Casimir bounds for spins 1/2 on a polyhedron of 4 triangles and 6 pentagons

All 13 sites have spin s = 1/2. H = Σ J Sᵢ·Sⱼ over 21 bonds:
J = 1 on the path 1–2–…–13, 1–8, 1–9, 2–12, 3–7, 4–13, 5–10, 6–10, 9–11, 11–13
Bound E₀, the lowest of its 8192 energies, by splitting H into solvable pieces.

Bounds are rounded outwards (lower ones down, upper ones up). Gaps, the slack and its shares come from the printed numbers.

If H is a sum of pieces, E₀ is at least the sum of their lowest eigenvalues. S(A) sums the spins on the sites A, so S(A)² = Σ s(s+1) + 2Σ Sᵢ·Sⱼ. Two such spins of sizes a and b, coupled to c (written a ⊗ b → c), have S(A)·S(B) = [c(c+1) − a(a+1) − b(b+1)]/2. Images are under the 6 symmetries generated by (1 5)(2 4)(6 8)(9 10)(12 13) and (1 6 13)(2 7 4)(5 12 8)(9 10 11).

Minimizing each bond, E₀ ≥ −21×(1/2)×(1/2 + 1) = −15.75. That would need S₉·S(1,8,10,11) = −4×0.75 = −3, below its minimum −1.5.

A star is a site with some of its neighbours. A linear program shares the couplings among stars:
  0.5 S₉·S(1,8,10,11) ≥ −0.5×(1/2)×(2 + 1) = −0.75; likewise S₁₀·S(5,6,9,11) and S₁₁·S(9,10,12,13)
  0.5 S₁·S(2,8,9) ≥ −0.5×(1/2)×(3/2 + 1) = −0.625 [6 images]
  0.5 S₂·S(1,3,12) ≥ −0.5×(1/2)×(3/2 + 1) = −0.625; likewise S₄·S(3,5,13) and S₇·S(3,6,8)
  0.5 S₃·S(2,4,7) ≥ −0.5×(1/2)×(3/2 + 1) = −0.625
Pairs in several pieces get their full J: 2×0.5 = 1 on 1–2, 1–8, 1–9, 2–3, 9–10 (and pairs equivalent by symmetry). So E₀ ≥ −3×0.75 − 6×0.625 − 3×0.625 − 0.625 = −8.5. No weights do better: ⟨Sᵢ·Sⱼ⟩ = −5/12 on 1–2, 2–3, 2–12, 3–4, 3–7, 4–5, 4–13, 6–7, 7–8; −1/3 on 1–8, 5–6, 12–13; −0.5 on 1–9, 5–10, 6–10, 8–9, 11–12, 11–13; −0.25 on 9–10, 9–11, 10–11 obeys all such inequalities at this energy. But it makes S(1,8,9)² = 2.25 + 2×(−1/3 − 2×0.5) = −5/12, below its minimum 0.75.

Adding triangles:
  S₂·S(1,3,12) ≥ −(1/2)×(3/2 + 1) = −1.25; likewise S₄·S(3,5,13) and S₇·S(3,6,8)
  0.5 S(1,8,9)² ≥ 0.5×(1/2)×(3/2) = 0.375; likewise S(5,6,10)² and S(11,12,13)²
  0.5 S(9,10,11)² ≥ 0.5×(1/2)×(3/2) = 0.375
Subtract the squares' s(s+1) terms, 6×0.75 = 4.5. So E₀ ≥ −3×1.25 + 3×0.375 + 0.375 − 4.5 = −6.75.

Any state's mean energy bounds E₀ from above. A collinear state with 2, 4, 6, 8, 11 down frustrates 1–9, 3–7, 5–10, 9–10, 12–13 and gives −16×0.25 + 5×0.25 = −2.75. In a coupled state Sᵢ acts as gᵢS(A) (projection theorem), with g = 1 at first. Joining A to B adds the energy K times the product S(A)·S(B), where K = Σ J gᵢgⱼ over the bonds between them:
  Align S(1,11) to 1: g = 1/2.
  Align S(2,13) to 1: g = 1/2.
  Align S(3,5) to 1: g = 1/2.
  S(3,5) with S₄, 1 ⊗ 1/2 → 1/2: product (0.75 − 2 − 0.75)/2 = −1, K = 2×1×(1/2) = 1, energy −1; g scales by (2 − 1)/0.75 = 4/3 and −1/3.
  S(3,4,5) with S₆, 1/2 ⊗ 1/2 → 1: product (2 − 0.75 − 0.75)/2 = 0.25, K = 1×(2/3) = 2/3, energy 1/6; g scales by 1/2 and 1/2.
  S(3,4,5,6) with S₁₀, 1 ⊗ 1/2 → 1/2: product (0.75 − 2 − 0.75)/2 = −1, K = 1×(1/3) + 1×(1/2) = 5/6, energy −5/6; g scales by (2 − 1)/0.75 = 4/3 and −1/3.
  S(2,13) with S₁₂, 1 ⊗ 1/2 → 1/2: product (0.75 − 2 − 0.75)/2 = −1, K = 2×1×(1/2) = 1, energy −1; g scales by (2 − 1)/0.75 = 4/3 and −1/3.
  S(1,11) with S(2,12,13), 1 ⊗ 1/2 → 1/2: product (0.75 − 2 − 0.75)/2 = −1, K = 2×1×(1/2)×(2/3) + 1×(−1/3)×(1/2) = 0.5, energy −0.5; g scales by (2 − 1)/0.75 = 4/3 and −1/3.
  S(1,2,11,12,13) with S₉, 1/2 ⊗ 1/2 → 0: product (0 − 0.75 − 0.75)/2 = −0.75, K = 2×1×(2/3) = 4/3, energy −1.
  S(3,4,5,6,10) with S₈, 1/2 ⊗ 1/2 → 1: product (2 − 0.75 − 0.75)/2 = 0.25, K = 0, energy 0; g scales by 1/2 and 1/2.
  S(3,4,5,6,8,10) with S₇, 1 ⊗ 1/2 → 1/2: product (0.75 − 2 − 0.75)/2 = −1, K = 1×(2/9) + 1×(1/3) + 1×(1/2) = 19/18, energy −19/18.
So E₀ ≤ −3×1 + 1/6 − 5/6 − 0.5 − 19/18 = −47/9, with S = 1/2 carried by S(3…8,10).

method | certified E₀ | relative gap to −5.8965
21 bonds | ≥ −15.7500 | 167%
+ 73 stars | ≥ −8.5000 | 44%
+ 4 triangles | ≥ −6.7500 | 14%
+ mixtures of S(A)², S(B)², S(A)·S(B) on pairs, ≤ 6 connected sites, stars or bicliques (0.1 s) | ≥ −6.7340 | 14%
SDP, ⟨O†O⟩ ≥ 0 for O linear in the spins (17 moments, <0.1 s) | ≥ −9.8017 | 66%
SDP, O quadratic (397 moments, 0.5 s) | ≥ −6.2027 | 5.2%
collinear | ≤ −2.7500 | 53%
coupled | ≤ −5.2222 | 11%
diagonalization (blocks ≤ 572, 0.2 s) | −5.8966 to −5.8965 | 0

Uncertified ⟨Sᵢ·Sⱼ⟩, averaged over images, in the ground state (coupled state in brackets): −0.410 (−0.361) on 1–2, −0.159 (−0.111) on 1–8, −0.246 (−0.250) on 1–9, −0.272 (−0.241) on 2–3, −0.225 (−0.167) on 9–10. The last split's slack, −5.8965 + 6.75 = 0.8535, divides among its pieces by how far their means in that state (from unrounded correlations) exceed their minima:
piece | mean | minimum | share with images
S₂·S(1,3,12) | −1.091 | −1.25 | 56%
0.5 S(1,8,9)² | 0.475 | 0.375 | 35%
0.5 S(9,10,11)² | 0.451 | 0.375 | 9%

Diagonalization finds S = 1/2 for the ground state. It puts other total spins, led by 3/2, above −5.2838, so at least 0.6127 higher.